Two-electron density-matrix bounds for dinitrogen tetroxide (N₂O₄), (12e, 12o)

The model geometry is planar D2h, with these bond lengths in Å: N1–O1, N1–O2, N2–O3, N2–O4 1.18; N1–N2 1.71. Angle: O1–N1–N2 112°. H is the Coulomb Hamiltonian of 12 electrons in the 12 natural orbitals of a ¹Ag CASSCF/cc-pVDZ solution, with 17 inner orbitals (5 ag, 1 b₂g, 3 b₃g, 4 b₁u, 3 b₂u, 1 b₃u) kept full. This finite model is defined by its integrals in double precision, and its lower bounds say nothing about the continuum.

Orbitals (D2h labels; main atomic weights):
1 (b₁u): σ(N–O); O 2p 53%, N 2s 35%
2 (ag): σ(N–O, N–N); O 2p 54%, N 2p 30%
3 (b₂u): σ(N–O); O 2p 63%, N 2p 34%
4 (b₃g): σ(N–O); O 2p 63%, N 2p 36%
5 (b₁g), 6 (au): nonbonding π; O 2p 99%
7 (b₃u): π*(N–O); O 2p 57%, N 2p 38%
8 (b₂g): π*(N–O, N–N); O 2p 50%, N 2p 45%
9 (b₁u): σ*(N–O, N–N); O 2p 40%, N 2s 33%
10 (ag): σ*(N–O); O 2p 37%, N 2s 33%
11 (b₂u): σ*(N–O); N 2p 38%, O 2p 33%, non-valence 15%
12 (b₃g): σ*(N–O); N 2p 44%, O 2p 31%, non-valence 10%

The determinant Φ with occupations |222222000000⟩ lies at −408.0587 hartree. E is H's lowest singlet eigenvalue, in millihartree (mEh) from there, and −E will be called the correlation energy. How closely does each positivity condition bound E, and what does it forbid?

Energy bounds are rounded outwards (lower ones down, upper ones up). The gaps and percentages that follow come from the printed numbers, and are rounded down where marked ≥.

⟨H⟩ is linear in the one- and two-electron density matrices (the moments), so its minimum under conditions that every state obeys is a lower bound, here certified in interval arithmetic. The minimizing moments are called the optimum. With annihilators a, occupations n = a†a and their total N, ⟨B†B⟩ ≥ 0 for any linear combination B of monomials aa (D), a†a† (Q) or a†a (G). For aaa (T1) or a†aa (T2), the three-electron terms cancel in ⟨B†B + BB†⟩ ≥ 0. The moments are spin-invariant, and obey the sum rules ⟨X(N − 12)⟩ = ⟨XS_z⟩ = 0 for X = 1 or a†a. So the 12 electrons form 21 singlet and 45 triplet pairs, as do the 12 holes. The 780 distinct moments fill blocks of these sizes.
operators | Ag | B₁g | B₂g | B₃g | Au | B₁u | B₂u | B₃u
D, Q, spin 0 | 16 | 8 | 8 | 10 | 8 | 10 | 10 | 8
D, Q, spin 1 | 4 | 8 | 8 | 10 | 8 | 10 | 10 | 8
G, spin 0 | 20 | 16 | 16 | 20 | 16 | 20 | 20 | 16
G, spin 1 | 20 | 16 | 16 | 20 | 16 | 20 | 20 | 16
T1, spin 1/2 | 74 | 69 | 69 | 74 | 69 | 74 | 74 | 69
T1, spin 3/2 | 26 | 29 | 29 | 26 | 29 | 26 | 26 | 29
T2, spin 1/2 | 224 | 208 | 208 | 224 | 208 | 224 | 224 | 208
T2, spin 3/2 | 100 | 98 | 98 | 100 | 98 | 100 | 100 | 98

H couples Φ by V = 191 mEh to a function with occupations |222211110000⟩ that lies Δ = 1192 above it, so those two alone reach about Δ/2 − √(V² + Δ²/4) = −30. Full CI (28,704 ¹Ag functions) gives a state Ψ with the leading weights |222222000000⟩ 0.878, |222211110000⟩ 0.036, |222220200000⟩ 0.012, |222202200000⟩ 0.011, |222220020000⟩ 0.0074, |222202020000⟩ 0.0063 and occupations 1.988, 1.985, 1.977, 1.976, 1.911, 1.907, 0.102, 0.080, 0.025, 0.025, 0.013, 0.012. Ψ proves E ≤ −208.857 and is numerically exact, so a lower bound's gap to that is its own slack. Among cheaper upper bounds, CISD (107 functions) gives −191.4, CISDT (767 functions) gives −192.3 and CISDTQ (3,650 functions) gives −208.16.

In the ladder, Pauli caps each spin orbital at one electron. An eigenvalue is the least value of a condition's mean square over B with coefficients of norm 1, and the last column has those below −10⁻⁵ of the next two conditions, at each optimum.
conditions | E ≥ | gap | gap over −E | seconds | eigenvalues
D | −12638 | 12429.143 | 5951% | 0.8 | Q −4.4, G −27
D+Pauli | −9543 | 9334.143 | 4469% | 0.7 | Q −1.0, G −9.2
DQ | −4599 | 4390.143 | 2102% | 0.9 | G −5.0, T1 −0.50
DG | −228.19 | 19.333 | 9.3% | 1.3 | Q −0.036, T1 −0.034
DQG | −223.51 | 14.653 | 7.0% | 1.5 | T1 −0.0066, T2 −0.013
DQG+T1 | −214.43 | 5.573 | 2.7% | 4.9 | T2 −0.0075
DQG+T2 | −209.639 | 0.782 | 0.37% | 26 | –
DQG+T1+T2 | −209.639 | 0.782 | 0.37% | 32 | –

D alone lets orbital 1 [σ(N–O)] hold 5.40 electrons, and Pauli closes 25% of the D gap.

The D+Pauli optimum violates Q, for example on orbitals 1, 4 [σ(N–O)]. For B = a†₁↑a†₄↓, B†B = (1−n₁↑)(1−n₄↓) = 1 − n₁↑ − n₄↓ + n₁↑n₄↓ has the mean 0.001 in Ψ, but −0.998 in that optimum. In all, Q closes 53% of the D+Pauli gap. Imposing this inequality alone gives E ≥ −9529, or 0.3% of the gain from Q. All of Q on these 2 orbitals gives E ≥ −9457, or 1.7% of that gain.

The DQ optimum violates G, for example on orbitals 6 [nonbonding π] and 12 [σ*(N–O)]. For B = a†₆↑a₁₂↑, B†B = (1−n₆↑)n₁₂↑ = n₁₂↑ − n₆↑n₁₂↑ has the rounded mean 0.000 in Ψ, but −1.169 in that optimum. In all, G closes 99.7% of the DQ gap. Imposing this inequality alone gives E ≥ −4580, or 0.4% of the gain from G. All of G on these 2 orbitals gives E ≥ −4576, or 0.5% of that gain.

The DG optimum violates Q, for example on orbitals 1 [σ(N–O)] and 8 [π*(N–O, N–N)]. For B = a†₁↑a†₈↓, B†B = (1−n₁↑)(1−n₈↓) = 1 − n₁↑ − n₈↓ + n₁↑n₈↓ has the mean 0.006 in Ψ, but −0.003 in that optimum. In all, Q closes 24% of the DG gap. Imposing this inequality alone gives E ≥ −228.16, or 0.6% of the gain from Q. All of Q on these 2 orbitals gives E ≥ −228.16, or 0.6% of that gain.

The DQG optimum violates T1, for example on orbitals 5, 6 [nonbonding π] and 8 [π*(N–O, N–N)]. For B = a₈↑a₆↑a₅↑ (braces are anticommutators), {B†, B} = n₅↑n₆↑n₈↑ + (1−n₅↑)(1−n₆↑)(1−n₈↑) = 1 − n₅↑ − n₆↑ − n₈↑ + n₅↑n₆↑ + n₅↑n₈↑ + n₆↑n₈↑ has the rounded mean 0.000 in Ψ, but −0.002 in that optimum. In all, T1 closes 62% of the DQG gap. Imposing this inequality alone gives E ≥ −223.45, or 0.7% of the gain from T1. All of T1 on these 3 orbitals gives E ≥ −223.45, or 0.7% of that gain.

The DQG optimum violates T2, for example on orbitals 1 [σ(N–O)] and 5, 6 [nonbonding π]. Take B₁ = a†₆↓a₅↑a₁↑ and B₂ = a†₁↓a₆↑a₅↑.
rounded mean of | Ψ | DQG
{B₁†, B₁} = n₁↑n₅↑(1−n₆↓) + (1−n₁↑)(1−n₅↑)n₆↓ = n₆↓ + n₁↑n₅↑ − n₁↑n₆↓ − n₅↑n₆↓ | 0.0256 | 0.0270
{B₂†, B₂} = (1−n₁↓)n₅↑n₆↑ + n₁↓(1−n₅↑)(1−n₆↑) | 0.0071 | 0.0000
{B₁†, B₂} = [n₅↑ + (1−n₅↑)]a†₁↑a†₁↓a₆↓a₆↑ = a†₁↑a†₁↓a₆↓a₆↑ | 0.0014 | 0.0079
In the last column B₂ has a mean square of about zero, which by Cauchy–Schwarz leaves no room for such a cross term. For B = B₁ − 3B₂, ⟨B†B + BB†⟩ = 0.0270 + 9×0.0000 − 6×0.0079 = −0.0204, against 0.0811 in Ψ. In all, T2 closes 95% of the DQG gap. Imposing this 2×2 block alone gains next to nothing. All of T2 on these 3 orbitals gives E ≥ −223.49, or 0.1% of the gain from T2.

The DQG+T1 optimum violates T2, for example on orbitals 4 [σ(N–O)], 5, 6 [nonbonding π], 7 [π*(N–O)] and 8 [π*(N–O, N–N)]. Take B₁ = a†₇↓a₇↑a₄↑, B₂ = a†₈↓a₈↑a₄↑, B₃ = a†₆↓a₆↑a₄↑ and B₄ = a†₅↓a₅↑a₄↑.
rounded mean of | Ψ | DQG+T1
{B₁†, B₁} = n₄↑n₇↑(1−n₇↓) + (1−n₄↑)(1−n₇↑)n₇↓ = n₇↓ + n₄↑n₇↑ − n₄↑n₇↓ − n₇↑n₇↓ | 0.025249 | 0.026556
{B₂†, B₂} = n₄↑n₈↑(1−n₈↓) + (1−n₄↑)(1−n₈↑)n₈↓ | 0.024452 | 0.025775
{B₃†, B₃} = n₄↑n₆↑(1−n₆↓) + (1−n₄↑)(1−n₆↑)n₆↓ | 0.023786 | 0.024753
{B₄†, B₄} = n₄↑n₅↑(1−n₅↓) + (1−n₄↑)(1−n₅↑)n₅↓ | 0.023663 | 0.024433
{B₁†, B₂} = [n₄↑ + (1−n₄↑)]a†₇↑a†₈↓a₈↑a₇↓ = a†₇↑a†₈↓a₈↑a₇↓ | −0.018536 | −0.020292
{B₁†, B₃} = [n₄↑ + (1−n₄↑)]a†₆↓a†₇↑a₇↓a₆↑ = a†₆↓a†₇↑a₇↓a₆↑ | −0.001896 | −0.000641
{B₁†, B₄} = [n₄↑ + (1−n₄↑)]a†₅↓a†₇↑a₇↓a₅↑ = a†₅↓a†₇↑a₇↓a₅↑ | −0.003887 | −0.004367
{B₂†, B₃} = [n₄↑ + (1−n₄↑)]a†₆↓a†₈↑a₈↓a₆↑ = a†₆↓a†₈↑a₈↓a₆↑ | −0.003648 | −0.004377
{B₂†, B₄} = [n₄↑ + (1−n₄↑)]a†₅↓a†₈↑a₈↓a₅↑ = a†₅↓a†₈↑a₈↓a₅↑ | −0.001532 | −0.000647
{B₃†, B₄} = [n₄↑ + (1−n₄↑)]a†₅↓a†₆↑a₆↓a₅↑ = a†₅↓a†₆↑a₆↓a₅↑ | −0.018521 | −0.020378
For B = 4B₁ + 4B₂ + 5B₃ + 5B₄, the last column gives ⟨B†B + BB†⟩ = 16×0.026556 + 16×0.025775 + 25×0.024753 + 25×0.024433 − 32×0.020292 − 40×0.000641 − 40×0.004367 − 40×0.004377 − 40×0.000647 − 50×0.020378 = −0.002578, against 0.023719 in Ψ. In all, T2 closes 86% of the DQG+T1 gap. Imposing this 4×4 block alone gains next to nothing. All of T2 on these 5 orbitals gains next to nothing.

The optima's moments, here and above, are uncertified. In this selection, n with no arrow counts both spins, and S is an orbital's spin.
rounded mean of | Ψ | DQG+T1+T2 | DQG+T1 | DQG | DQ
n₁ | 1.988 | 1.987 | 1.987 | 1.984 | 1.000
n₂ | 1.985 | 1.984 | 1.983 | 1.981 | 1.000
n₃ | 1.977 | 1.976 | 1.975 | 1.975 | 1.000
n₄ | 1.976 | 1.976 | 1.974 | 1.974 | 1.000
n₅ | 1.911 | 1.911 | 1.908 | 1.905 | 1.000
n₆ | 1.907 | 1.907 | 1.902 | 1.900 | 1.000
n₇ | 0.102 | 0.102 | 0.108 | 0.111 | 1.000
n₈ | 0.080 | 0.080 | 0.084 | 0.085 | 1.000
n₉ | 0.025 | 0.026 | 0.028 | 0.028 | 1.000
n₁₀ | 0.025 | 0.025 | 0.027 | 0.027 | 1.000
n₁₁ | 0.013 | 0.013 | 0.013 | 0.015 | 1.000
n₁₂ | 0.012 | 0.012 | 0.012 | 0.014 | 1.000
a†₇↑a†₇↓a₆↓a₆↑ | −0.109 | −0.109 | −0.118 | −0.116 | 0.088
a†₇↑a†₇↓a₅↓a₅↑ | −0.107 | −0.107 | −0.106 | −0.104 | −0.098
a†₈↑a†₈↓a₆↓a₆↑ | −0.088 | −0.088 | −0.085 | −0.085 | −0.091
S₇·S₈ | −0.028 | −0.028 | −0.030 | −0.030 | 0.005
S₅·S₆ | −0.028 | −0.028 | −0.031 | −0.032 | 0.002

So −209.639 ≤ E ≤ −208.857. CISD provably holds at least 191.4/223.51 ≥ 85.6% of the correlation energy by DQG, and 191.4/209.639 ≥ 91.2% by DQG+T1+T2.